4 fermions (2 up, 2 down) with Coulomb and linear forces in 3D

In the 3D continuum (ħ = 1), 4 fermions (2 up, 2 down) have H = Σ pᵢ²/2 + Σ (−1/rᵢⱼ + 5rᵢⱼ), with 6 pairs. Bound the lowest energy E at zero total momentum.

Final and intermediate bounds are rounded outwards (lower ones down, upper ones up), with their coefficients rounded in the safe direction. Gaps come from the printed numbers.

1. Hall and Post's identity. At zero total momentum Σ pᵢ² = Σ (pᵢ − pⱼ)²/4, so H is 1/2 of a sum over pairs of h = −∇² − 2/r + 10r. Total spin at least 0 makes at least 3·4·2/8 = 3 of the 6 pairs triplets on average, and those are odd in r. Odd levels lie higher, so that least number is the worst case.

2. A Coulomb envelope. Positive powers of r are convex in 1/r, so they lie above their tangents, and −∇² − g/r ≥ −g²/(2ℓ + 2)² at angular momentum ℓ.
Touching at r = 0.47, h ≥ −∇² + 9.4 − 4.209/r ≥ 9.4 − 4.209²/4 ≥ 4.971 for even pairs.
Touching at r = 0.86, h ≥ −∇² + 17.2 − 9.396/r ≥ 17.2 − 9.396²/16 ≥ 11.682 for odd pairs.
So E ≥ (3/2)·4.971 + (3/2)·11.682 ≥ 24.97.

3. Local energies. If φu > 0 and Q = r(h − ε)(φu)/φ ≥ 0, then h ≥ ε at that angular momentum, by Barta's inequality. The polynomial u is the series solution of Q = 0, cut off and rounded down.
Even pairs are lowest at ℓ = 0.
ε = 5.8, φ = exp(−3r): Q = −ru″ − (2 − 6r)u′ + (4 − 14.8r + 10r²)u.
Then u = 1 + 2r gives Q ≥ 5.2r − 19.6r² + 20r³ ≥ 0, as 19.6² ≤ 4·5.2·20.
ε = 6.4, φ = exp(−4r): Q = −ru″ − (2 − 8r)u′ + (6 − 22.4r + 10r²)u.
Then u = 1 + 3r + 3.26r² gives Q ≥ 0.04r + 14.52r² − 43.03r³ + 32.6r⁴ ≥ 0, as 43.03² ≤ 4·14.52·32.6.
ε = 6.66, φ = exp(−4.6r): Q = −ru″ − (2 − 9.2r)u′ + (7.2 − 27.82r + 10r²)u.
Then u = 1 + 3.6r + 5.20r² + 3.58r³ gives Q ≥ 0.02r + 0.008r² + 15.92r³ − 47.60r⁴ + 35.8r⁵ ≥ 0, as 47.60² ≤ 4·15.92·35.8.
Odd pairs are lowest at ℓ = 1.
ε = 12.3, φ = r·exp(−3.1r): Q = −ru″ − (4 − 6.2r)u′ + (10.4 − 21.91r + 10r²)u.
Then u = 1 + 2.6r gives Q ≥ 21.25r − 46.97r² + 26r³ ≥ 0, as 46.97² ≤ 4·21.25·26.
ε = 12.7, φ = r·exp(−3.8r): Q = −ru″ − (4 − 7.6r)u′ + (13.2 − 27.14r + 10r²)u.
Then u = 1 + 3.3r + 4.15r² gives Q ≥ 38.29r² − 79.64r³ + 41.5r⁴ ≥ 0, as 79.64² ≤ 4·38.29·41.5.
ε = 12.9, φ = r·exp(−4.3r): Q = −ru″ − (4 − 8.6r)u′ + (15.2 − 31.39r + 10r²)u.
Then u = 1 + 3.8r + 5.90r² + 4.54r³ gives Q ≥ 0.05r + 0.158r² + 38.93r³ − 83.52r⁴ + 45.4r⁵ ≥ 0, as 83.52² ≤ 4·38.93·45.4.
The first polynomials give E ≥ (3/2)·5.8 + (3/2)·12.3 = 27.15, and the last E ≥ (3/2)·6.66 + (3/2)·12.9 = 29.34.

4. A trial state. Fill the unit oscillator's orbitals, labelled by Cartesian quanta: (0,0,0) (1,0,0) for both spins. The pair distribution follows from the form factors ⟨a|e^(ik·r)|b⟩, quoted without e^(−x/2), where x = k²/2. Each mode contributes the Laguerre polynomial Lₙ(y) on the diagonal, and the squared modulus (m!/n!)y^(n−m)[Lₘ^(n−m)(y)]² between m < n quanta, with y half the square of that component of k. The squared form factors between different orbitals average to x/3 for (0,0,0)(1,0,0).
Averaged over directions, the square of the diagonal form factors' sum is 16 − 16x/3 + 0.8x².
Exchange removes the sum of all squared moduli, 2 + x²/5 (each spin).
Halving the rest, Σ⟨e^(ik·rᵢⱼ)⟩ = (6 − 8x/3 + x²/5)e^(−x). By Fourier transformation, xʲe^(−x) adds to ⟨rˢ⟩ the Gaussian's value times (−s/2)(1 − s/2)…(j − 1 − s/2).
In Σ⟨1/rᵢⱼ⟩ the powers of x count as 1, 1/2, 3/4 times √(2/π), which gives (6 − 4/3 + 0.15)·√(2/π) ≥ 3.8431.
In Σ⟨rᵢⱼ⟩ the powers of x count as 1, −1/2, −1/4 times 2√(2/π), which gives (6 + 4/3 − 0.05)·2√(2/π) ≤ 11.623.
No particle can lose a quantum, so the centre of mass is in its ground state, and the relative motion has the oscillator energy 2 + 9/2 = 13/2, half of it kinetic.

5. The upper bound. Stretching that state by t gives ⟨H⟩ ≤ 13/(4t²) − 3.8431/t + 58.115t. At t = 0.44, E ≤ 33.63.

Result: 29.34 ≤ E ≤ 33.63. Relative to the trial state's kinetic energy, (13/4)/0.44² ≈ 16.8, the gaps are 51.5% (Coulomb envelope), 38.6% (first polynomial) and 25.5% (last polynomial). The pair's numerical solution, which guided each ε, would give 30.21 (uncertified).

Second case. 4 fermions (2 up, 2 down) have H = Σ pᵢ²/2 + Σ (−1/rᵢⱼ + 12rᵢⱼ), with 6 pairs.

1. Hall and Post's identity. At zero total momentum Σ pᵢ² = Σ (pᵢ − pⱼ)²/4, so H is 1/2 of a sum over pairs of h = −∇² − 2/r + 24r. Total spin at least 0 makes at least 3·4·2/8 = 3 of the 6 pairs triplets on average, and those are odd in r.

2. A Coulomb envelope.
Touching at r = 0.37, h ≥ −∇² + 17.76 − 5.2856/r ≥ 17.76 − 5.2856²/4 ≥ 10.775 for even pairs.
Touching at r = 0.65, h ≥ −∇² + 31.2 − 12.14/r ≥ 31.2 − 12.14²/16 ≥ 21.988 for odd pairs.
So E ≥ (3/2)·10.775 + (3/2)·21.988 ≥ 49.14.

3. Local energies.
Even pairs are lowest at ℓ = 0.
ε = 12.6, φ = exp(−4r): Q = −ru″ − (2 − 8r)u′ + (6 − 28.6r + 24r²)u.
Then u = 1 + 3r gives Q ≥ 13.4r − 61.8r² + 72r³ ≥ 0, as 61.8² ≤ 4·13.4·72.
ε = 13.5, φ = exp(−5.1r): Q = −ru″ − (2 − 10.2r)u′ + (8.2 − 39.51r + 24r²)u.
Then u = 1 + 4.1r + 5.988r² gives Q ≥ 0.002r + 33.265r² − 138.19r³ + 143.71r⁴ ≥ 0, as 138.19² ≤ 4·33.265·143.71.
ε = 13.8, φ = exp(−5.9r): Q = −ru″ − (2 − 11.8r)u′ + (9.8 − 48.61r + 24r²)u.
Then u = 1 + 4.9r + 9.53r² + 8.67r³ gives Q ≥ 0.05r + 0.073r² + 46.23r³ − 192.8r⁴ + 208.0r⁵ ≥ 0, as 192.8² ≤ 4·46.23·208.0.
Odd pairs are lowest at ℓ = 1.
ε = 22.7, φ = r·exp(−4r): Q = −ru″ − (4 − 8r)u′ + (14 − 38.7r + 24r²)u.
Then u = 1 + 3.5r gives Q ≥ 38.3r − 112r² + 84r³ ≥ 0, as 112² ≤ 4·38.3·84.
ε = 23.7, φ = r·exp(−5r): Q = −ru″ − (4 − 10r)u′ + (18 − 48.7r + 24r²)u.
Then u = 1 + 4.5r + 7.7r² gives Q ≥ 0.3r + 97.4r² − 267r³ + 184r⁴ ≥ 0, as 267² ≤ 4·97.4·184.
ε = 24.2, φ = r·exp(−5.7r): Q = −ru″ − (4 − 11.4r)u′ + (20.8 − 56.69r + 24r²)u.
Then u = 1 + 5.2r + 11.0r² + 11.6r³ gives Q ≥ 0.75r + 0.012r² + 139.2r³ − 393.7r⁴ + 278.4r⁵ ≥ 0, as 393.7² ≤ 4·139.2·278.4.
The first polynomials give E ≥ (3/2)·12.6 + (3/2)·22.7 = 52.95, and the last E ≥ (3/2)·13.8 + (3/2)·24.2 = 57.

4. A trial state. As in the last case.

5. The upper bound. Stretching that state by t gives ⟨H⟩ ≤ 13/(4t²) − 3.8431/t + 139.48t. At t = 0.334, E ≤ 64.22.

Result: 57 ≤ E ≤ 64.22. Relative to the trial state's kinetic energy, (13/4)/0.334² ≈ 29.1, the gaps are 51.8% (Coulomb envelope), 38.7% (first polynomial) and 24.8% (last polynomial). The pair's numerical solution would give 58.73 (uncertified).